Ground state of 4 logarithmic charges on the interval (0, 1) beside 2 fixed charges

4 classical unit charges move on the interval (0, 1), with the pair energy −ln|x − x′|. Each also has the energy U(x) = −3 ln|x| − 5 ln|x − 1|, from a charge 3 fixed at 0 and a charge 5 fixed at 1. Find the lowest energy E₀, and how close small clusters come to it from below.

Bounds are rounded outwards (lower ones down, upper ones up). Gaps come from the printed bounds.

With the order fixed, every term is convex, so the energy lies above its tangent plane and a stationary point is that sector's minimum. Following Stieltjes, let y = Π(x − x_i). The force on x_i from the other mobile charges is y″/(2y′), and must equal U′ = −3/x − 5/(x − 1). So (x² − x)y″ + (16x − 6)y′ vanishes at all 4 zeros of y, and is a multiple of y. The leading power fixes the factor as 76.

The operator acts as x ↦ 16x − 6, x² ↦ 34x² − 14x, x³ ↦ 54x³ − 24x², x⁴ ↦ 76x⁴ − 36x³. Matching powers from the top, each coefficient is the one before times −18/11, −4/7, −7/30, −3/38, so y is proportional to the shifted Jacobi polynomial 7315x⁴ − 11970x³ + 6840x² − 1596x + 126, with zeros at 0.168, 0.317, 0.486, 0.665.

The energy needs only symmetric functions. The discriminant Π(x_i − x_j)² is 2⁶·3⁶·5⁻⁴·7⁻⁴·11⁻⁵·13³·19⁻³, while |y(0)| = 2·3²·5⁻¹·11⁻¹·19⁻¹ and |y(1)| = 7⁻¹·13·19⁻¹. So
E₀ = −6 ln 2 − 9 ln 3 + 5 ln 5 + 7 ln 7 + 5.5 ln 11 − 6.5 ln 13 + 9.5 ln 19,
which lies between 32.110590 and 32.110591.

Cluster bounds, for comparison. Averaging over all subsets of m charges, E is 12/(m(m − 1)) times the mean energy of a subset in the weaker field tU, with t = (m − 1)/3. The same equation gives a subset's minimum. The last column is the gap per pair, relative to the unit coupling.
m | t | polynomial | best positions | minimum | factor | lower bound | gap
2 | 1/3 | 209x² − 171x + 27 | 0.214, 0.604 | 4.93280 | 6 | 29.596 | 42%
3 | 2/3 | 17138x³ − 21033x² + 7695x − 810 | 0.184, 0.4, 0.644 | 15.64122 | 2 | 31.282 | 14%